A quantum Hall bilayer at total filling 1 of graphene's N = 1 Landau level, with bare Coulomb repulsion

Spin-polarized electrons, half in each of two infinite planes, are confined to graphene's N = 1 Landau level, at total filling ν = 1, with no tunnelling. Lengths are in magnetic lengths ℓ, and energies in e²/ℓ. The pair potential is v(r) = 1/r, with transform v̂(k) = 2π/k. The level's form factor is F = 1 − (1/4)x, with x = k². Between the layers it is v_o = v(√(r² + d²)), for separations d = 0.3, 0.8 and 2. We bound ε, the least interaction energy per particle less the uniform mean field, in this projected model.

Bounds are rounded outwards: lower ones and their terms down, and upper ones (the trial states' energies) up. Gaps and percentages come from the printed numbers.

A particle has on average aₘ ≥ 0 partners of relative angular momentum m in its own layer, and bₘ ≥ 0 in the other. The guiding centres Rⱼ have three nonnegative structure factors s = ⟨|Σⱼσⱼ exp(ik·Rⱼ)|²⟩/N, averaged over angles. In s₊, σ = 1 and the mean density's peak is removed; in s₋, σ = ±1 by layer; and in sₓ, σ flips the layer. With [f] = ∫s f exp(−x/2) dx, x = k² and Laguerre's Lₘ(x),

aₘ = 1 − 2(−1)ᵐ + ([Lₘ]₊ + [Lₘ]₋)/2, bₘ = 1 + ([Lₘ]₊ − [Lₘ]₋)/2, [Lₘ]ₓ = (−1)ᵐ(2 − bₘ).

The last relation holds because swapping a pair's labels is, by the statistics, swapping its positions. Likewise aₘ = 0 for even m. With U_± = F²(v̂ ± v̂_o)/(8π), ε = ε₀ + ([U₊]₊ + [U₋]₋)/2, where ε₀ = −½∫(U₊ + U₋) exp(−x/2) dx = −0.43083, rounded down. Since s ≥ 0, any W ≤ U has [W] ≤ [U], and any Y ≥ 0 has [Y] ≥ 0. A certificate is a W whose moment the constraints bound from below. Interval arithmetic proves each inequality for all x > 0.

d = 0.3.
W₊ = 0.00661L₀ − 0.00005L₁ − 0.001375L₂ + 0.00002L₃ − 0.0026L₄ − 0.000005L₅ + 0.00111L₆ + 0.00051L₇ = 0.00422 + 0.002935x + 0.010395x²/2 − 0.02962x³/6 + 0.031875x⁴/24 − 0.017365x⁵/120 + 0.00468x⁶/720 − 0.00051x⁷/5040 ≤ U₊
W₋ = 0.00667L₀ + 0.00005L₁ − 0.001345L₂ − 0.00002L₃ − 0.00258L₄ + 0.000005L₅ + 0.0011L₆ + 0.00052L₇ = 0.0044 + 0.002755x + 0.010585x²/2 − 0.02991x³/6 + 0.032145x⁴/24 − 0.017525x⁵/120 + 0.00474x⁶/720 − 0.00052x⁷/5040 ≤ U₋
Y = 0.00006L₀ − 0.0001L₁ + 0.00003L₂ + 0.00004L₃ + 0.00002L₄ − 0.00001L₅ − 0.00001L₆ − 0.00001L₇ = 0.00002 + 0.00002x − 0.00019x²/2 + 0.00053x³/6 − 0.00053x⁴/24 + 0.00028x⁵/120 − 0.00008x⁶/720 + 0.00001x⁷/5040 ≥ 0

x | 0.5 | 0.7 | 1 | 2 | 3.4 | 4 | 5.8 | 9.7
U₊ | 0.4896 | 0.3616 | 0.2448 | 0.0731 | 0.0048 | 0 | 0.0312 | 0.2270
W₊ | 0.0064 | 0.0074 | 0.0086 | 0.0084 | 0.0015 | −0.00004 | 0.0112 | −0.0559
U₋ | 0.0517 | 0.0451 | 0.0364 | 0.0153 | 0.0013 | 0 | 0.0108 | 0.0990
W₋ | 0.0066 | 0.0075 | 0.0087 | 0.0084 | 0.0013 | −0.0003 | 0.0108 | −0.0542
Y | 0.00002 | 0.00001 | 0.00001 | 0.0001 | 0.0004 | 0.0005 | 0.0007 | 0.0002

So [W₊]₊ + [W₋]₋ − [Y]ₓ = 0.01276 − 0.00844ν + 0.00103a₇, and ε ≥ −0.43083 + 0.00216 = −0.42867.

d = 0.8.
W₊ = 0.01154L₀ − 0.000075L₁ − 0.002525L₂ + 0.00002L₃ − 0.00458L₄ + 0.00187L₆ + 0.00085L₇ = 0.0071 + 0.006215x + 0.015955x²/2 − 0.04885x³/6 + 0.05322x⁴/24 − 0.02907x⁵/120 + 0.00782x⁶/720 − 0.00085x⁷/5040 ≤ U₊
W₋ = 0.01164L₀ + 0.000075L₁ − 0.002525L₂ − 0.00002L₃ − 0.00455L₄ + 0.00187L₆ + 0.00086L₇ = 0.00735 + 0.005995x + 0.016225x²/2 − 0.04928x³/6 + 0.0536x⁴/24 − 0.02928x⁵/120 + 0.00789x⁶/720 − 0.00086x⁷/5040 ≤ U₋
Y = 0.0001L₀ − 0.00015L₁ + 0.00004L₃ + 0.00003L₄ − 0.00001L₇ = 0.00001 − 0.00002x + 0.00009x²/2 + 0.00019x³/6 − 0.00032x⁴/24 + 0.00021x⁵/120 − 0.00007x⁶/720 + 0.00001x⁷/5040 ≥ 0

x | 0.4 | 1 | 2 | 3.5 | 3.8 | 5.9 | 9.7 | 18.3
U₊ | 0.5132 | 0.2038 | 0.0585 | 0.0026 | 0.0004 | 0.0265 | 0.1765 | 0.7713
W₊ | 0.0104 | 0.0151 | 0.0147 | 0.0019 | 0.0004 | 0.0206 | −0.0998 | −3.586
U₋ | 0.1271 | 0.0774 | 0.0299 | 0.0016 | 0.0003 | 0.0199 | 0.1495 | 0.7225
W₋ | 0.0106 | 0.0152 | 0.0147 | 0.0016 | −0.00002 | 0.0198 | −0.0996 | −3.512
Y | 0.00001 | 0.0001 | 0.0002 | 0.0006 | 0.0007 | 0.0007 | 0.0002 | 0.0173

So [W₊]₊ + [W₋]₋ − [Y]ₓ = 0.02156 − 0.0142ν + 0.00171a₇, and ε ≥ −0.4309 + 0.0036 = −0.4273.

d = 2.
W₊ = 0.013675L₀ − 0.00002L₁ − 0.00312L₂ + 0.000005L₃ − 0.00543L₄ + 0.00219L₆ + 0.00099L₇ = 0.00829 + 0.007895x + 0.017955x²/2 − 0.056735x³/6 + 0.06207x⁴/24 − 0.03393x⁵/120 + 0.00912x⁶/720 − 0.00099x⁷/5040 ≤ U₊
W₋ = 0.013705L₀ + 0.00002L₁ − 0.00312L₂ − 0.000005L₃ − 0.00542L₄ + 0.00219L₆ + 0.00099L₇ = 0.00836 + 0.007845x + 0.017985x²/2 − 0.056765x³/6 + 0.06208x⁴/24 − 0.03393x⁵/120 + 0.00912x⁶/720 − 0.00099x⁷/5040 ≤ U₋
Y = 0.00003L₀ − 0.00004L₁ + 0.00001L₃ + 0.00001L₄ = 0.00001 − 0.00003x + 0.00009x²/2 − 0.00005x³/6 + 0.00001x⁴/24 ≥ 0

x | 0.5 | 1 | 2 | 3.5 | 3.6 | 6 | 8.6 | 15
U₊ | 0.3365 | 0.1597 | 0.0468 | 0.0021 | 0.0013 | 0.0257 | 0.1131 | 0.4884
W₊ | 0.0135 | 0.0180 | 0.0175 | 0.0021 | 0.0013 | 0.0255 | 0.0125 | −2.832
U₋ | 0.2049 | 0.1216 | 0.0416 | 0.0020 | 0.0013 | 0.0253 | 0.1124 | 0.4879
W₋ | 0.0135 | 0.0181 | 0.0175 | 0.0020 | 0.0013 | 0.0253 | 0.0123 | −2.825
Y | 5×10⁻⁶ | 0.00002 | 0.0001 | 0.0002 | 0.0002 | 0.0002 | 0.0001 | 0.0027

So [W₊]₊ + [W₋]₋ − [Y]ₓ = 0.02524 − 0.01658ν + 0.00198a₇, and ε ≥ −0.4309 + 0.0043 = −0.4266.

Upper bounds come from Hartree–Fock states. In a coherent one every electron is in the layers' even superposition, and in a staggered one each layer has its own shifted copy of the pattern.

State | d = 0.3 | d = 0.8 | d = 2
coherent uniform occupation | −0.3985 | −0.360 | −0.309
staggered stripes | −0.3626 (period 7.1) | −0.352 (period 4.5) | −0.350 (period 4.1)
staggered triangular Wigner crystal | −0.3615 | −0.361 | −0.361
staggered square Wigner crystal | −0.3622 | −0.361 | −0.361
staggered square crystal of 2-particle bubbles | −0.3623 | −0.355 | −0.348

Optimized lower bounds follow, first from the pair constraints up to a given m, and last with one group of them left out.

Constraints | d = 0.3 | d = 0.8 | d = 2 | Time
s ≥ 0 alone | −0.4309 | −0.431 | −0.431 | –
m ≤ 1 | −0.4309 | −0.431 | −0.431 | 0.08 s
m ≤ 3 | −0.4309 | −0.431 | −0.431 | 0.09 s
m ≤ 5 | −0.4309 | −0.431 | −0.431 | 0.1 s
m ≤ 7 | −0.4287 | −0.428 | −0.427 | 0.2 s
m ≤ 11 | −0.4285 | −0.427 | −0.427 | 0.3 s
m ≤ 15 | −0.4285 | −0.427 | −0.427 | 0.3 s
m ≤ 19 | −0.4285 | −0.427 | −0.427 | 0.4 s
m ≤ 19 without the statistics' zeros | −0.4298 | −0.430 | −0.429 | –
m ≤ 18 without aₘ ≥ 0 | −0.4286 | −0.428 | −0.427 | –
m ≤ 19 without bₘ ≥ 0 | −0.4285 | −0.427 | −0.427 | –
m ≤ 19 without sₓ ≥ 0 | −0.4286 | −0.427 | −0.427 | –

With gaps relative to the best trial energy:
At d = 0.3, −0.4285 ≤ ε ≤ −0.3985 (7.5%).
At d = 0.8, −0.427 ≤ ε ≤ −0.361 (18%), so the coherent uniform state (Halperin's 111) isn't the ground state.
At d = 2, −0.4266 ≤ ε ≤ −0.361 (18%), so the coherent uniform state (Halperin's 111) isn't the ground state.

The first amplitudes at the relaxations' optima are uncertified, and 0 means under 0.0005.

m | 0 | 1 | 2 | 3 | 4 | 5 | 6 | 7
pseudopotential Vₘ in a layer | 0.706 | 0.492 | 0.376 | 0.293 | 0.252 | 0.225 | 0.205 | 0.189
d = 0.3, Vₘ across | 0.621 | 0.455 | 0.357 | 0.290 | 0.251 | 0.224 | 0.204 | 0.189
d = 0.3, aₘ | 0 | 0.17 | 0 | 4.65 | 0 | 1.52 | 0 | 0
d = 0.3, bₘ | 0.42 | 2.57 | 0.40 | 0.26 | 0.73 | 1.28 | 1.07 | 0.69
d = 0.8, Vₘ across | 0.512 | 0.400 | 0.328 | 0.278 | 0.244 | 0.220 | 0.201 | 0.187
d = 0.8, aₘ | 0 | 0.17 | 0 | 4.63 | 0 | 1.59 | 0 | 0
d = 0.8, bₘ | 0.45 | 2.57 | 0.31 | 0.24 | 0.89 | 1.22 | 1.31 | 0.47
d = 2, Vₘ across | 0.348 | 0.300 | 0.264 | 0.237 | 0.216 | 0.199 | 0.186 | 0.175
d = 2, aₘ | 0 | 0.17 | 0 | 4.62 | 0 | 1.64 | 0 | 0
d = 2, bₘ | 0.54 | 2.45 | 0.13 | 0.29 | 1.04 | 1.55 | 1.11 | 0.77